The order of the levels of a sum of inverse powers

In the continuum in three dimensions, H = −∇² + V(r) (ħ = 1, mass ½), with V(r) = −6/r + 6/r³. A level's label starts with its number of radial nodes plus one. In what order do the lowest levels come, and how short a proof does each step have?

Bounds are rounded outwards (lower ones down, upper ones up), and each staircase's heights away from the curve that it bounds, sometimes with an extra margin. Gaps between levels come from the printed numbers.

At a fixed energy ε, w = √r times the radial function obeys w″ = Qw in the variable ln r, with Q = (ℓ + ½)² + r²(V − ε). By Sturm's theorem its zeros count the sector's levels below ε, and raising Q can only remove zeros. So a staircase above Q can prove that one level is below ε, and a staircase below Q that the next is above. The table lists consecutive levels from a validated integration, with the running number of states, not counting spin. It then gives the gap to the next level, between the middles of their intervals and relative to the lower one's binding energy, a separating ε, and the fewest steps found for the two staircases, with at most 60 each and round radii.

level | E between | states | gap | ε | steps
1s | −1.454 and −1.453 | 1 | 21% | −1.3 | 12 + 5
1p | −1.156 and −1.155 | 4 | 32% | −0.9 | 6 + 4
1d | −0.7874 and −0.7873 | 9 | 4.3% | – | none found
2s | −0.7532 and −0.7531 | 10 | 16% | −0.69 | 21 + 14
2p | −0.6323 and −0.6322 | 13 | 19% | −0.55 | 13 + 7
1f | −0.5147 and −0.5146 | 20 | 8.6% | −0.5 | 25 + 19
2d | −0.4703 and −0.4702 | 25 | 3.0% | – | none found
3s | −0.4561 and −0.4560 | 26 | 13% | −0.43 | 34 + 20
3p | −0.3966 and −0.3965 | 29 | – | – | –

Two of these pairs of staircases are written out below. On a step of height ±k², let a be k times its length in ln r. Then y = w′/w becomes k(y + k tanh a)/(k + y tanh a) for +k², and k(y − k tan a)/(k + y tan a) for −k². A finite first step starts w at y = k, and the last step adds a zero if it's entered with y < −k. A wall is an infinitely high step, which starts w at zero or ends the count. Each row gives the radius where a step ends, its height (proved in interval arithmetic), a, the new y and the zeros so far. The proof itself uses unrounded a and y.

For 2p < −0.55, Q = 6/r + 2.25 − 6r + 0.55r², and a staircase above Q must give at least two zeros:
r | height | a | y | zeros
0.68 | wall | – | ∞ | 0
1.15 | 7.3 | 1.420 | 3.037 | 0
1.5 | 1.3 | 0.3029 | 1.891 | 0
1.9 | −1.5 | 0.2895 | 1.046 | 0
2.3 | −4 | 0.3821 | 0.1998 | 0
2.75 | −6 | 0.4377 | −0.9117 | 0
4.3 | −7.9 | 1.256 | −3895 | 0
7 | −11.9 | 1.681 | −0.3786 | 1
8.1 | −9.5 | 0.4499 | −1.985 | 1
9.4 | −4.9 | 0.3295 | −3.954 | 1
11 | 3.4 | 0.2898 | −8.685 | 1
15.5 | 41.8 | 2.217 | 7.604 | 2
∞ | wall | – | – | 2

For 1f > −0.55, Q = 6/r + 12.25 − 6r + 0.55r², and a staircase below Q must give no zeros:
r | height | a | y | zeros
2.45 | 3.3 | – | 1.817 | 0
3.3 | 0.25 | 0.1489 | 1.230 | 0
4.1 | −1.65 | 0.2788 | 0.6767 | 0
7.9 | −3.04 | 1.144 | −1.702 | 0
9.9 | −0.07 | 0.05971 | −2.791 | 0
14 | 7.36 | 0.9401 | −3.270 | 0
∞ | 36.47 | – | k ≈ 6.039 | 0

For 1f < −0.5, Q = 6/r + 12.25 − 6r + 0.5r², and a staircase above Q must give at least one zero:
r | height | a | y | zeros
1.2 | wall | – | ∞ | 0
1.9 | 10.78 | 1.509 | 3.621 | 0
2.35 | 5.82 | 0.5128 | 2.786 | 0
2.7 | 3.47 | 0.2586 | 2.363 | 0
3 | 1.92 | 0.1460 | 2.056 | 0
3.3 | 0.76 | 0.08309 | 1.780 | 0
3.6 | −0.28 | 0.04604 | 1.520 | 0
3.9 | −1.2 | 0.08768 | 1.269 | 0
4.2 | −2 | 0.1048 | 1.024 | 0
4.5 | −2.7 | 0.1134 | 0.7811 | 0
4.8 | −3.29 | 0.1171 | 0.5404 | 0
5.1 | −3.77 | 0.1177 | 0.3009 | 0
5.5 | −4.16 | 0.1540 | −0.01536 | 0
6.8 | −4.53 | 0.4516 | −1.051 | 0
7.3 | −4.08 | 0.1433 | −1.452 | 0
7.8 | −3.36 | 0.1214 | −1.855 | 0
8.3 | −2.38 | 0.09585 | −2.265 | 0
8.8 | −1.14 | 0.06246 | −2.688 | 0
9.4 | 0.67 | 0.05399 | −3.214 | 0
10 | 2.86 | 0.1046 | −3.788 | 0
11 | 7.3 | 0.2575 | −4.804 | 0
12 | 12.76 | 0.3108 | −6.266 | 0
13.5 | 22.82 | 0.5627 | −11.57 | 0
18.5 | 72.7 | 2.687 | 9.066 | 1
∞ | wall | – | – | 1

For 2d > −0.5, Q = 6/r + 6.25 − 6r + 0.5r², and a staircase below Q must give at most one zero:
r | height | a | y | zeros
1.25 | 4.3 | – | 2.074 | 0
1.55 | 2 | 0.3042 | 1.739 | 0
1.85 | 0.1 | 0.05595 | 1.343 | 0
2.1 | −1.3 | 0.1445 | 1.005 | 0
2.4 | −2.8 | 0.2234 | 0.5499 | 0
2.65 | −3.9 | 0.1957 | 0.1501 | 0
2.95 | −5.1 | 0.2422 | −0.4012 | 0
3.3 | −6.3 | 0.2814 | −1.181 | 0
3.7 | −7.5 | 0.3133 | −2.405 | 0
4.1 | −8.5 | 0.2993 | −4.432 | 0
7.8 | −10.8 | 2.114 | 0.3139 | 1
8.6 | −9.4 | 0.2994 | −0.6130 | 1
9.3 | −7.7 | 0.2171 | −1.288 | 1
10 | −5.7 | 0.1733 | −1.884 | 1
11 | −3.2 | 0.1705 | −2.677 | 1
12 | 1.2 | 0.09532 | −3.351 | 1
13.5 | 6.7 | 0.3049 | −4.190 | 1
17 | 16.8 | 0.9449 | −4.740 | 1
∞ | 49.1 | – | k ≈ 7.007 | 1